Ground state of 6 particles with the Riesz repulsion 1/r² in a 3D harmonic trap

6 identical classical particles move in 3 dimensions, each with the energy U = ρ²/2 at distance ρ from the centre. Each of the 15 pairs adds v = 1/r², with r the straight-line distance. Enclose the lowest energy E₀ over all configurations.

Bounds are rounded outwards (lower ones down, upper ones up) after allowing for numerical error, which can move even a round value. Gaps come from the printed bounds.

The tangent in r² at r = 1.87 gives v ≥ 0.57193 − 0.081778r² (rounded outwards). As Σ_pairs r² ≤ 6 Σρ², each particle is left with U − 0.490668ρ² ≥ 0, and E₀ ≥ 8.578.

The best of 600 numerical descents (point group Oh), with its particles grouped by ρ, and with distances and energies from the unrounded positions:
particles | ρ | nearest r | ΣU | Σv within
6 | 1.225 | 1.732 | 4.50000 | 4.50000
The total, verified and rounded up, gives E₀ ≤ 9.00001.

Let K(x, x′) = Σ_m K_m(ρ, ρ′) P_m(cos γ), with Legendre polynomials of the angle γ at the centre. If each K_m is a positive semidefinite form in a few functions of ρ, then Σ_ij K, with i = j included, is a sum of squares. Subtracting it and sharing the one-body terms among the pairs gives E₀ ≥ 15 min [v − 2K(x, x′) + W(x) + W(x′)] with W = [U − K(x, x)]/5. With functions adapted to the trial configuration above, a semidefinite program picks K at sampled positions, and the minimum is then bounded rigorously on small cells, and far out by the growth of U. Its dual, the relaxed optimum, is a pair distribution that no configuration need have. The table gives its (uncertified) particle count and mean ρ. Gaps are relative to 6a|v′(a)| = 4.01, with a = 1.73 the median nearest distance.
functions for m = 0, 1, … | relaxed optimum | lower bound | gap | seconds
2 1 | 6 at 1.2 | 8.659 | 8.5% | 3.9
3 2 1 | 6 at 1.22 | 8.99982 | 0.0047% | 4.7

A harmonic costs nothing on a thin shell where its own sum vanishes. On the trial's largest row, the unrounded angles give Σ_ij P_m(cos γ) = 0 for m = 1 to 2. Most of the best kernel's gap of 0.00019 is lost in passing from sampled positions to whole cells.

In all, 8.99982 ≤ E₀ ≤ 9.00001, a gap of 0.0047% against the tangent's 11%.